Sums of squares for a spin-½ chain with XXZ, ZXX, XYY, YYX and XX terms

Each site n ∈ ℤ has a spin ½, with Pauli matrices Xₙ, Yₙ, Zₙ, and

H = Σₙ [XₙXₙ₊₁Zₙ₊₂ + ZₙXₙ₊₁Xₙ₊₂ − XₙYₙ₊₁Yₙ₊₂ − YₙYₙ₊₁Xₙ₊₂ + 0.5 XₙXₙ₊₁].

Bound the ground-state energy per site, e, by writing H as a constant plus squares.

Bounds are rounded outwards (lower ones down, upper ones up), but values after ≈ are rounded to the nearest. Gaps come from the printed numbers.

Term by term, e ≥ −4.5. Anticommuting terms do better, with a term shared among its translates where that helps: (X₁X₂Z₃ − 0.5Y₁Y₂X₃ + 0.5X₂X₃ − 0.5Y₃Y₄X₅)² = 1.75, ((1/3)Z₁X₂X₃ + (1/3)Z₂X₃X₄ + (1/3)Z₃X₄X₅)² = 1/3 and (−(1/3)X₁Y₂Y₃ − (1/3)X₂Y₃Y₄ − (1/3)X₃Y₄Y₅)² = 1/3, so e ≥ −√1.75 − √(1/3) − √(1/3) ≥ −2.478.

A square A†A has a nonnegative mean, and a Pauli string's lies in [−1, 1]. Write ≃ for equality once summed over translates.
A = 6 + 4X₁X₂Z₃ − 3X₂Y₃Y₄ − 3X₃Y₄Y₅ has A†A = 70 + 48X₁X₂Z₃ − 36X₂Y₃Y₄ − 36X₃Y₄Y₅ ≃ 70 + 48X₁X₂Z₃ − 72X₁Y₂Y₃.
B = 6 + 2X₂X₃ − 3Y₁Y₂X₃ + 3Z₂X₃X₄ + 3Z₃X₄X₅ has B†B = 67 + 24X₂X₃ − 36Y₁Y₂X₃ + 36Z₂X₃X₄ + 36Z₃X₄X₅ ≃ 67 + 24X₁X₂ − 36Y₁Y₂X₃ + 72Z₁X₂X₃.
C = 6 + 2X₂X₃ + 4X₁X₂Z₃ − 3Y₁Y₂X₃ − 3Y₃Y₄X₅ has C†C = 74 + 24X₂X₃ + 48X₁X₂Z₃ − 36Y₁Y₂X₃ − 36Y₃Y₄X₅ ≃ 74 + 24X₁X₂ + 48X₁X₂Z₃ − 72Y₁Y₂X₃.
The summand of H is then ≃ (1/72) A†A + (1/72) B†B + (1/144) C†C − 29/12, so e ≥ −29/12 ≈ −2.4167.

Matrix-product states of bond dimension χ give e ≤ −1.570 (χ = 2), −1.681 (χ = 4), −1.706 (χ = 8) and −1.708 (χ = 16 to 32). From its unrounded means, the best has ⟨A†A⟩ = 18.2, ⟨B†B⟩ = 21.43 and ⟨C†C⟩ = 22.7. With their weights these contribute 0.253 + 0.298 + 0.158 = 0.709, which up to rounding is its excess over −29/12. The best product state found has −1.125, which puts the correlation energy at about 0.583. Gaps to −1.708 below are fractions of that.

A semidefinite program finds the best squares built from all strings, of limited length, in a window of sites, with leftover terms of H bounded by their size:

most factors | most sites spanned | window | strings | e ≥ | gap | time
1 | 1 | 4 | 13 | −4.5 | 479% | 0.02 s
1 | 1 | 12 | 37 | −4.5 | 479% | 0.03 s
2 | 2 | 4 | 40 | −2.456 | 128% | 0.04 s
2 | 2 | 10 | 112 | −2.349 | 110% | 0.4 s
2 | 3 | 6 | 100 | −1.955 | 42% | 0.3 s
3 | 3 | 4 | 112 | −2.062 | 61% | 0.2 s
3 | 3 | 6 | 208 | −1.867 | 27% | 3 s
2 | 3 | 10 | 184 | −1.918 | 36% | 3 s

So −1.867 ≤ e ≤ −1.708. The lower bound comes from the row (3, 3, 6), by a separate certificate that is not printed. The row (2, 3, 6) falls from −1.955 to −2.005 when the squares may not use Yₙ anywhere, −2.003 without Xₙ, −2.001 without XₙYₙ₊₁, −2.001 without YₙXₙ₊₁, −1.985 without XₙZₙ₊₁, −1.985 without ZₙXₙ₊₁, −1.983 without ZₙYₙ₊₁ and −1.977 without XₙXₙ₊₁. Other strings, which it uses no more than these, were not tested.

uncertified mean | best row's optimum | trial state
XₙXₙ₊₁Zₙ₊₂ | −0.454 | −0.420
ZₙXₙ₊₁Xₙ₊₂ | −0.454 | −0.420
XₙYₙ₊₁Yₙ₊₂ | 0.455 | 0.439
YₙYₙ₊₁Xₙ₊₂ | 0.455 | 0.439
XₙXₙ₊₁ | −0.097 | 0.021